Handy–Bessis bounds for a linear rotor in the potential −50 cos θ + 3 cos²θ, with M = 0

A linear rigid rotor at an angle θ to a field has H = J² + V, with V = −50 cos θ + 3 cos²θ, in units of its rotational constant. Its angular momentum about the field is M = 0, and J is not truncated. Bound the lowest level of this sector, E₀.

Bounds, including derived ones, are rounded outwards (lower ones down, upper ones up). Widths and widening factors come from the printed numbers.

Let z = cos θ, with a prime for d/dz. The lowest state has no node, so μₜ = ∫zᵗψ dz are the moments of a positive measure. For a test function h, (H − E)h = R with
  R = (z² − 1)h″ + 2zh′ + (3z² − 50z − E)h.
At E = E₀, ∫Rψ dz = 0. Taking h = zᵗ gives
  3μₜ₊₂ − 50μₜ₊₁ + [t(t + 1) − E]μₜ − t(t − 1)μₜ₋₂ = 0
With μ₀ = 1, in terms of E and μ₁,
  μ₂ = (E + 50μ₁)/3
  μ₃ = (50E + 2494μ₁ + 3Eμ₁)/9
  μ₄ = (18 + 2482E + 3E² + 123800μ₁ + 300Eμ₁)/27
  μ₅ = (900 + 122300E + 300E² + 6100378μ₁ + 22374Eμ₁ + 9E²μ₁)/81
  μ₆ = (43920 + 5966458E + 22266E² + 9E³ + 297607100μ₁ + 1472100Eμ₁ + 1350E²μ₁)/243

Their Hankel matrix must be positive, also when weighted by 1 − z². For instance,
  μ₂ − μ₁² = (E + 50μ₁ − 3μ₁²)/3 ≥ 0
  μ₂μ₄ − μ₃² = (6E − 6E² + E³ + 300μ₁ − 500Eμ₁ + 50E²μ₁ − 10012μ₁² + 12Eμ₁² − 3E²μ₁²)/27 ≥ 0
Where that fails, some h has R > 0, which the integral above forbids at E₀. At E = −42,
  h = z² − z + 0.37
  h′ = 2z − 1
  h″ = 2
  R = 3z⁴ − 53z³ + 99.11z² − 62.5z + 13.54
R is positive for −1 < z < 1. As h > 0 too, the local energy E + R/h exceeds E, and E₀ > −42 (Barta).
At E = −38.09,
  h = z⁶ − 1.4z⁵ + 1.6z⁴ − 0.5z³ + 0.34z² − 0.044z + 0.022
  h′ = 6z⁵ − 7z⁴ + 6.4z³ − 1.5z² + 0.68z − 0.044
  h″ = 30z⁴ − 28z³ + 19.2z² − 3z + 0.68
  R = 3z⁸ − 54.2z⁷ + 154.89z⁶ − 176.826z⁵ + 88.964z⁴ − 14.177z³ − 1.9434z² + 0.13604z + 0.15798
R is positive for −1 < z < 1. Also h > 0, so E₀ > −38.09.
At E = −37,
  h = −z⁴ + z² − 0.9z + 0.26
  h′ = −4z³ + 2z − 0.9
  h″ = −12z² + 2
  R = −3z⁶ + 50z⁵ − 54z⁴ − 52.7z³ + 100.78z² − 48.1z + 7.62
R is positive for −1 < z < 1, with minimum 0.032 at z ≈ 0.879. Here h changes sign at z ≈ 0.494. Kept only where h < 0, so that hR < 0, the test function is a trial state of energy below E, so E₀ < −37.
At E = −38.01,
  h = −z⁶ + 0.5z⁴ − 1.5z³ + 0.5z² − 0.27z + 0.033
  h′ = −6z⁵ + 2z³ − 4.5z² + z − 0.27
  h″ = −30z⁴ + 6z² − 9z + 1
  R = −3z⁸ + 50z⁷ − 78.51z⁶ − 29.5z⁵ + 135.505z⁴ − 100.825z³ + 29.604z² − 3.4527z + 0.25433
R is positive for −1 < z < 1, with minimum 0.0015 at z ≈ 0.933. Here h changes sign at z ≈ 0.145, so E₀ < −38.01.
The table has the best bounds found as more moments are used, each with an exactly checked h. Diagonalization guides the search for E. The interval's width is relative to the first excitation energy in this sector, E₁ − E₀ ≈ 18.1.

moments up to | matrix size | E₀ | width | seconds
z² | 2 | [−47.1, 53.5] | 5.6 | 0.03
z⁴ | 3 | [−41.0, −23.3] | 0.98 | 0.03
z⁶ | 4 | [−38.47, −37.3] | 0.065 | 0.04
z⁸ | 5 | [−38.083, −38.028] | 0.0030 | 0.04
z¹⁰ | 6 | [−38.0616, −38.0601] | 8.3×10⁻⁵ | 0.05
z¹² | 7 | [−38.060980, −38.060959] | 1.2×10⁻⁶ | 0.06
z¹⁴ | 8 | [−38.0609714, −38.0609711] | 1.7×10⁻⁸ | 0.07

With moments up to z⁶: leaving out the matrix weighted by 1 − z² widens the interval to [−65.0, −36.4], by a factor of 24.

E₀ is concave in the coefficient of z² in V, with slope ⟨z²⟩. The same method gives E₀ ≥ −38.873431 at 2 and E₀ ≥ −37.251476 at 4. The chords to E₀ ≤ −38.0609711 at 3 put ⟨z²⟩ in [0.8094, 0.8125], and diagonalization gives 0.8110.

Let E* be the lowest level for M = 1. With test functions (1 − z²)^(1/2) h,
  R = (z² − 1)h″ + 4zh′ + (3z² − 50z + 2 − E)h
  3μₜ₊₂ − 50μₜ₊₁ + [(t + 1)(t + 2) − E]μₜ − t(t − 1)μₜ₋₂ = 0
  μ₂ = (−2 + E + 50μ₁)/3
  μ₃ = (−100 + 50E + 2482μ₁ + 3Eμ₁)/9
  μ₄ = (−4910 + 2458E + 3E² + 122300μ₁ + 300Eμ₁)/27
At E = −30,
  h = z⁴ − z³ + 0.7z² − 0.2z + 0.08
  h′ = 4z³ − 3z² + 1.4z − 0.2
  h″ = 12z² − 6z + 1.4
  R = 3z⁶ − 53z⁵ + 112.1z⁴ − 85.6z³ + 27.64z² − 5.2z + 1.16
R is positive for −1 < z < 1, with minimum 0.036 at z ≈ 0.639. Also h > 0, so E* > −30.
At E = −28.46,
  h = −z⁶ − z⁵ − 1.3z³ − 0.37z² − 0.212z − 0.0172
  h′ = −6z⁵ − 5z⁴ − 3.9z² − 0.74z − 0.212
  h″ = −30z⁴ − 20z³ − 7.8z − 0.74
  R = −3z⁸ + 47z⁷ − 34.46z⁶ − 74.36z⁵ + 93.89z⁴ − 25.134z³ − 4.4218z² + 1.35448z + 0.216088
R is positive for −1 < z < 1, with minimum 0.0017 at z ≈ 0.461. Here h changes sign at z ≈ −0.0909, so E* < −28.46.
Moments up to z¹⁴ put E* in [−28.5344522, −28.5344520], and E* − E₀ in [9.5265189, 9.5265194].